Stability against breakup of charges (−1, −1, +2, +1) of masses (3, 3, 1, 1) in a plane

Four point charges move in a continuous plane, with H = Σ pᵢ²/2mᵢ + Σᵢ<ⱼ qᵢqⱼ/rᵢⱼ and ħ = 1. Particles 1 to 4 have charges −1, −1, +2, +1 and masses 3, 3, 1, 1. E is the bottom of the spectrum, at zero total momentum, with identical particles symmetric in space. Labels such as 13 name groups of particles. Is there a bound state, and by how much?

All bounds are rounded outwards (lower ones down, upper ones up). Percentages come from the printed numbers and, except the first trial function's, are rounded down.

By the HVZ theorem the continuum starts at the lowest breakup into two fragments. A trial energy proves binding only against lower bounds on those. A fragment with no attraction counts as 0, and a pair with attraction −g/r and ν = 1/mᵢ + 1/mⱼ has −2g²/ν. Triples are bounded below by a verified local energy (Barta) or by their pairs. Upper bounds come from Gaussians or from their own breakups. Rounded outwards:
13, 23: g = 2, ν = 4/3, energy −6
14, 24: g = 1, ν = 4/3, energy −1.5
123: [−9.5295, −9.4792], at least 57% below its pair 13
124: [−1.7412, −1.7306], at least 15% below its pair 14
134, 234: [−6.0107, −6.0000], not shown to be below its pair 13

The breakups, up to symmetry, are:
fragments | their charges | energy
123 + 4 | 0, +1 | [−9.5295, −9.4792]
13 + 24 | +1, 0 | −7.5
134 + 2 | +2, −1 | [−6.0107, −6.0000]
124 + 3 | −1, +2 | [−1.7412, −1.7306]
12 + 34 | −2, +3 | 0
The lowest is 123 + 4.

A first trial function is exp(−Σ aᵢⱼrᵢⱼ²), with a₁₃ = a₂₃ = 2.4, a₁₄ = a₂₄ = 0.0060 and the rest zero. Its kinetic energy is Σaν ≈ (2 × 2.4 × 4/3 + 2 × 0.0060 × 4/3) ≈ 6.42. Each ⟨1/r⟩ is √(2π/Ω), where Ω is the pair's resistance in a network of conductances aᵢⱼ: Ω₁₂ = 0.8313, Ω₁₃ = Ω₂₃ = 0.4161, Ω₁₄ = Ω₂₄ = 83.54, Ω₃₄ = 83.54. The potential energy is 2.749 − 4 × 3.886 − 2 × 0.2742 + 2 × 0.2742 ≈ −12.80. The total, about −6.38, is 33% short of −9.5295.

Sums of such Gaussians, symmetrized and with every aᵢⱼ locally optimized as a random search adds terms, under a growing cap on their widths, give in ball arithmetic the upper bounds U. Margins are relative, and rounded down.
Gaussians | U | margin below −9.5295 | below −9.4792 (no proof) | seconds
1 | −7.79 | −18.3% | −17.9% | 0.09
3 | −9.23 | −3.15% | −2.63% | 0.3
8 | −9.45 | −0.835% | −0.309% | 0.8
20 | −9.4814 | −0.505% | 0.0232% | 1.8
60 | −9.5052 | −0.255% | 0.274% | 4.0
200 | −9.5073 | −0.233% | 0.296% | 14

The best U is 0.028 below the fragments' own upper bound, but two upper bounds prove nothing. Binding stays unproved until 123 + 4 can be shown to lie above −9.5073. A separate splitting of H into triples gives E ≥ −10.278, so the binding energy is at most 0.799.

In the last trial state (⟨1/r⟩ is rounded so as to raise the energy, and ⟨r⟩ is uncertified):
pairs | qᵢqⱼ | ⟨1/r⟩ | ⟨r⟩ | ⟨r⟩ of the pair alone
12 | +1 | 3.2731 | 0.469 | –
13, 23 | −2 | 5.5020 | 0.367 | 0.333
14, 24 | −1 | 0.88293 | 2.85 | 0.667
34 | +2 | 0.74318 | 2.87 | –